Testing whether energies add for a sextic-plus-octic potential in five dimensions

(a) A particle in five dimensions has H = −∇² + V with V = 2r⁸ − r⁶/4 (ħ²/2m = 1). E₀ is its lowest energy with angular momentum ℓ = 3. Writing ψ = r³Yf(r), with Y a spherical harmonic, makes f a radial function in 11 dimensions, with ∇²f = f″ + 10f′/r and weight r¹⁰. Let e₁ and e₂ be the corresponding energies with V replaced by V₁ = r⁸ − r⁶/4 and by V₂ = r⁸. Prove or refute the claim E₀ ≥ e₁ + e₂.
(b) As in (a), with V = 4r⁸ − r⁶/4, V₁ = 2r⁸ − r⁶/4 and V₂ = 2r⁸.
(c) As in (a), with V = 9r⁸ − r⁶/4, V₁ = 9r⁸/2 − r⁶/4 and V₂ = 9r⁸/2.

Bounds are rounded outwards (lower ones down, upper ones up). Percentages and bounds on e₁ + e₂ come from the rounded numbers as printed.

(a) Adding the two Hamiltonians counts the kinetic energy twice, so the claim is not automatic. For real W(r), integrating ‖f′ + Wf‖² by parts gives H = A†A + U, with A = d/dr + W and U = V + div W − W², where div W = W′ + 10W/r (it is enough to treat f that vanish near r = 0). As A†A ≥ 0, H ≥ inf U, and a number lies under U if the difference can be written with no negative term.

For V₁. With W = ar, U = r⁸ − r⁶/4 − a²r² + 11a, and inf U is largest near a = 3.58. For W = 4r,
  div W = 44 and W² = 16r²
  U = r⁸ − r⁶/4 − 16r² + 44
  U − 139/6 = r⁸ − r⁶/4 − 16r² + 125/6 = (r² − 5/3)²(r⁴ + 37r²/12 + 15/2) + 47r²/108 ≥ 0
so e₁ ≥ 139/6 > 23.16.

For V₂. With W = ar, U = r⁸ − a²r² + 11a, and inf U is largest near a = 3.67. For W = 4r,
  div W = 44 and W² = 16r²
  U = r⁸ − 16r² + 44
  U − 374/15 = r⁸ − 16r² + 286/15 = (r⁴ − 5/2)² + 5(r² − 8/5)² + 1/60 ≥ 0
so e₂ ≥ 374/15 > 24.93.

For V. Take f = φ = r^(3/2) e^(−3r²), so that f′/φ = 3/(2r) − 6r. Averaging over the normalized φ², ⟨rⁿ⁺²⟩/⟨rⁿ⟩ = (n + 14)/12, so ⟨1/r²⟩ = 1, ⟨r²⟩ = 7/6, ⟨r⁶⟩ = 7/3 and ⟨r⁸⟩ = 35/9. Then
  kinetic = ⟨36r² − 18 + 9/(4r²)⟩ = 42 − 18 + 9/4 = 105/4
  potential = ⟨2r⁸ − r⁶/4⟩ = 70/9 − 7/12 = 259/36
and E₀ ≤ 105/4 + 259/36 = 301/9 < 33.45.

So E₀ ≤ 33.45 < 48.09 ≤ e₁ + e₂, and the claim is false. Numerically (uncertified) e₁ ≈ 28.349, e₂ ≈ 29.195 and E₀ ≈ 32.986, so the sum is off by 74% of the height above the bottom of the well (33.0).

(b) For V₁. With W = ar, U = 2r⁸ − r⁶/4 − a²r² + 11a, and inf U is largest near a = 4.15. For W = 4r,
  div W = 44 and W² = 16r²
  U = 2r⁸ − r⁶/4 − 16r² + 44
  U − 28 = 2r⁸ − r⁶/4 − 16r² + 16 = (r² − 4/3)²(2r⁴ + 61r²/12 + 8) + 2(r² − 25/27)² + 46/729 ≥ 0
so e₁ ≥ 28.

For V₂. With W = ar, U = 2r⁸ − a²r² + 11a, and inf U is largest near a = 4.22. For W = 4r,
  div W = 44 and W² = 16r²
  U = 2r⁸ − 16r² + 44
  U − 231/8 = 2r⁸ − 16r² + 121/8 = 2(r⁴ − 8/5)² + (32/5)(r² − 5/4)² + 1/200 ≥ 0
so e₂ ≥ 231/8 > 28.87.

For V. Take f = φ = r^(5/2) e^(−4r²), so that f′/φ = 5/(2r) − 8r. Averaging over the normalized φ², ⟨rⁿ⁺²⟩/⟨rⁿ⟩ = (n + 16)/16, so ⟨1/r²⟩ = 8/7, ⟨r²⟩ = 1, ⟨r⁶⟩ = 45/32 and ⟨r⁸⟩ = 495/256. Then
  kinetic = ⟨64r² − 40 + 25/(4r²)⟩ = 64 − 40 + 50/7 = 218/7
  potential = ⟨4r⁸ − r⁶/4⟩ = 495/64 − 45/128 = 945/128
and E₀ ≤ 218/7 + 945/128 = 34519/896 < 38.53.

So E₀ ≤ 38.53 < 56.87 ≤ e₁ + e₂, and the claim is false. Numerically (uncertified) e₁ ≈ 32.986, e₂ ≈ 33.536 and E₀ ≈ 38.163, so the sum is off by 74% of the height above the bottom of the well.

(c) For V₁. With W = ar, U = 9r⁸/2 − r⁶/4 − a²r² + 11a, and inf U is largest near a = 4.92. For W = 5r,
  div W = 55 and W² = 25r²
  U = 9r⁸/2 − r⁶/4 − 25r² + 55
  U − 33 = 9r⁸/2 − r⁶/4 − 25r² + 22 = r²(r² − 1)²(9r²/2 + 35/4) + 13(r² − 135/104)² + 79/832 ≥ 0
so e₁ ≥ 33.

For V₂. With W = ar, U = 9r⁸/2 − a²r² + 11a, and inf U is largest near a = 4.96. For W = 5r,
  div W = 55 and W² = 25r²
  U = 9r⁸/2 − 25r² + 55
  U − 34 = 9r⁸/2 − 25r² + 21 = (9/2)(r⁴ − 5/4)² + (45/4)(r² − 10/9)² + 23/288 ≥ 0
so e₂ ≥ 34.

For V. Take f = φ = r^(5/2) e^(−9r²/2), so that f′/φ = 5/(2r) − 9r. Averaging over the normalized φ², ⟨rⁿ⁺²⟩/⟨rⁿ⟩ = (n + 16)/18, so ⟨1/r²⟩ = 9/7, ⟨r²⟩ = 8/9, ⟨r⁶⟩ = 80/81 and ⟨r⁸⟩ = 880/729. Then
  kinetic = ⟨81r² − 45 + 25/(4r²)⟩ = 72 − 45 + 225/28 = 981/28
  potential = ⟨9r⁸ − r⁶/4⟩ = 880/81 − 20/81 = 860/81
and E₀ ≤ 981/28 + 860/81 = 103541/2268 < 45.66.

So E₀ ≤ 45.66 < 67.00 ≤ e₁ + e₂, and the claim is false. Numerically (uncertified) e₁ ≈ 39.106, e₂ ≈ 39.441 and E₀ ≈ 45.085, so the sum is off by 74% of the height above the bottom of the well.